Order of two Bloch levels at Γ in a hexagonal lattice with space group P6

A particle in the infinite continuum has H = −∇² + V, with

V = 0.5 C₁ + 0.6 C₂ − 0.3 C₃
C₁ = [cos x + cos y + cos(x − y)] cos z
C₂ = [cos(2x − y) + cos(x − 2y) + cos(x + y)] sin z
C₃ = cos(3x − y) + cos(2x − 3y) + cos(x + 2y)

The coordinates are the phases bᵢ·r of the cell's reciprocal basis, so ∇² = ∂x² + ∂x∂y + ∂y² + 1.5∂z², with energies in units of ħ²b₁²/2m. Reciprocal vectors G = (h, j, l) have integer entries, and |G|² = h² + hj + j² + 1.5l².

At Bloch vector k = (0, 0, 0), sector A is even under (x, y, z) → (y, −x + y, z). Sector B is odd under (y, −x + y, z). Bound their lowest levels, E_A and E_B, and Δ = E_B − E_A.

Bounds are rounded outwards (lower ones down, upper ones up), and each term in a sum's upper bound is rounded up. Percentages, and bounds on Δ for this V, come from the printed numbers.

Term by term V ≥ −(0.5×3 + 0.6×3 + 0.3×3) = −4.2, and subdividing the cell proves V ≥ v = −3.25.

Sector A has symmetrized waves of kinetic energy 0, 1, 1.5, …, of which four are needed.

function | kinetic energy t | mean square
f₁ = 1 | 0 | 1
f₂ = [cos x + cos y + cos(x − y)] cos z | 2.5 | 3/4
f₃ = [cos(2x − y) + cos(x − 2y) + cos(x + y)] sin z | 4.5 | 3/4
f₄ = cos(3x − y) + cos(2x − 3y) + cos(x + 2y) | 7 | 3/2

C₁f₁ = f₂
C₂f₁ = f₃
C₃f₁ = f₄
Vf₁ = 0.5 f₂ + 0.6 f₃ − 0.3 f₄

So f₁ has energy θ = 0, and squared couplings (after normalization) w₂ = 0.5²×(3/4) = 0.1875, w₃ = 0.6²×(3/4) = 0.27 and w₄ = 0.3²×(3/2) = 0.135. W = V − v is nonnegative with mean 3.25 in f₁, so Cauchy–Schwarz gives W ≥ |Wf₁⟩⟨Wf₁|/⟨f₁, Wf₁⟩ (Aronszajn). This rank-one term lifts the lowest level of −∇² + v from −3.25 to at least E, for any E between that and the next level, −2.25, at which Σ w/(t + v − E) ≤ 3.25²/(E + 3.25) − 3.25. At E = −2.26 the left side is 0.1875/1.51 + 0.27/3.51 + 0.135/6.01 ≤ 0.125 + 0.077 + 0.023 = 0.225 and the right is at least 7.419, so E_A ≥ −2.26. V averages 0 in f₂, so f₁ + u f₂ has energy (0.75 u + 1.875 u²)/(1 + 0.75 u²), and u = −0.19 gives E_A ≤ −0.07.

Sector B starts at t = 1, 2.5, 2.5, …, of which 13 are needed.

function | t | mean square
g₁ = sin x − sin y − sin(x − y) | 1 | 3/2
g₂ = [sin x − sin y − sin(x − y)] sin z | 2.5 | 3/4
g₃ = [sin x − sin y − sin(x − y)] cos z | 2.5 | 3/4
g₄ = sin(2x − y) − sin(x − 2y) − sin(x + y) | 3 | 3/2
g₅ = sin 2x − sin 2y − sin(2x − 2y) | 4 | 3/2
g₆ = [sin 2x − sin 2y − sin(2x − 2y)] sin z | 5.5 | 3/4
g₇ = [sin 2x − sin 2y − sin(2x − 2y)] cos z | 5.5 | 3/4
g₈ = sin(3x − 2y) − sin(2x + y) − sin(x − 3y) | 7 | 3/2
g₉ = [sin(3x − y) − sin(2x − 3y) − sin(x + 2y)] sin z | 8.5 | 3/4
g₁₀ = [sin(3x − 2y) − sin(2x + y) − sin(x − 3y)] sin z | 8.5 | 3/4
g₁₁ = sin 3x − sin 3y − sin(3x − 3y) | 9 | 3/2
g₁₂ = sin(4x − 2y) − sin(2x − 4y) − sin(2x + 2y) | 12 | 3/2
g₁₃ = sin(4x − y) − sin(3x − 4y) − sin(x + 3y) | 13 | 3/2

C₁g₁ = −g₃ + (1/2) g₇
C₂g₁ = g₂ − g₆ + (1/2) g₉ − (1/2) g₁₀
C₃g₁ = −(1/2) g₄ + (1/2) g₅ + (1/2) g₈ − (1/2) g₁₁ − (1/2) g₁₂ + (1/2) g₁₃
Vg₁ = 0.6 g₂ − 0.5 g₃ + 0.15 g₄ − 0.15 g₅ − 0.6 g₆ + 0.25 g₇ − 0.15 g₈ + 0.3 g₉ − 0.3 g₁₀ + 0.15 g₁₁ + 0.15 g₁₂ − 0.15 g₁₃

Here θ = 1, and w₂ = 0.6²/2 = 0.18, w₃ = 0.5²/2 = 0.125, w₄ = 0.15² = 0.0225, w₅ = 0.15² = 0.0225, w₆ = 0.6²/2 = 0.18, w₇ = 0.25²/2 = 0.03125, w₈ = 0.15² = 0.0225, w₉ = 0.3²/2 = 0.045, w₁₀ = 0.3²/2 = 0.045, w₁₁ = 0.15² = 0.0225, w₁₂ = 0.15² = 0.0225 and w₁₃ = 0.15² = 0.0225. Now W has mean 3.25, and E = −0.83 lies between −2.25 and −0.75. The sum is 0.305/0.08 + 0.0225/0.58 + 0.0225/1.58 + 0.21125/3.08 + 0.0225/4.58 + 0.09/6.08 + 0.0225/6.58 + 0.0225/9.58 + 0.0225/10.58 ≤ 3.813 + 0.039 + 0.015 + 0.069 + 0.005 + 0.015 + 0.004 + 0.003 + 0.003 = 3.966, against 3.25²/1.42 − 3.25 ≥ 4.188, so E_B ≥ −0.83. V averages 0 in g₂, so g₁ + u g₂ has energy (1 + 0.6 u + 1.25 u²)/(1 + 0.5 u²), and u = −0.37 gives E_B ≤ 0.89.

So far −0.76 ≤ Δ ≤ 3.15, which leaves the order open. Now let P project on a sector's n functions of least kinetic energy, listed above or not. Ritz's upper bound ignores the rest. Schur's lower bound keeps the couplings to them, but lowers V to −3.25 among them. Aronszajn's lowers W = V + 3.25 ≥ 0 to WP(PWP)⁻¹PW, and also bounds the second level, which Temple's inequality needs.

sector | n | Ritz (upper) | Schur | Aronszajn | Temple | (upper − best lower)/splitting | time
A | 1 | 0.00 | −2.26 | −2.26 | no bound | 245% | 3 ms
A | 4 | 0.00 | −1.06 | −0.95 | no bound | 103% | 4 ms
A | 10 | −0.139 | −0.186 | −0.183 | −0.472 | 4.8% | 6 ms
A | 22 | −0.1639 | −0.1683 | −0.1680 | −0.2167 | 0.44% | 6 ms
A | 49 | −0.16690 | −0.16712 | −0.16711 | −0.17214 | 0.023% | 12 ms
A | 109 | −0.1670817 | −0.1670832 | −0.1670832 | −0.1671452 | 0.00016% | 33 ms
B | 1 | 1.00 | −0.93 | −0.83 | no bound | 199% | 5 ms
B | 3 | 0.82 | −0.28 | −0.27 | no bound | 118% | 5 ms
B | 7 | 0.81 | 0.67 | 0.67 | 0.54 | 15% | 5 ms
B | 17 | 0.763 | 0.750 | 0.750 | 0.710 | 1.4% | 6 ms
B | 39 | 0.75458 | 0.75442 | 0.75442 | 0.75321 | 0.017% | 10 ms
B | 89 | 0.7544591 | 0.7544534 | 0.7544534 | 0.7543686 | 0.00062% | 24 ms

Hence 0.9215351 ≤ Δ ≤ 0.9215423, and A is lower. Among all the levels at this k (uncertified), E_A is band 1 and E_B is band 3.

First-order perturbation theory gives Δ = 1. Second order gives 0 − 0.1875/2.5 − 0.27/4.5 − 0.135/7 ≈ −0.154 for A, which is provably too high, by about 1.4% of |Δ|. For B it gives 1 − 0.305/1.5 − 0.0225/2 − 0.0225/3 − 0.21125/4.5 − 0.0225/6 − 0.09/7.5 − 0.0225/8 − 0.0225/11 − 0.0225/12 ≈ 0.708, which is provably too low, by about 5.0% of |Δ|.

By Hellmann–Feynman, ⟨C⟩ is a level's slope in that term's amplitude. Every term has mean 0 in f₁ and g₁. The means in the converged states are uncertified, and the last column is proved.

term | mean in state A | in state B | Δ without the term
C₁ | −0.38 | −0.29 | [0.909, 0.910]
C₂ | −0.22 | −0.45 | [0.991, 0.992]
C₃ | 0.16 | 0.10 | [0.893, 0.894]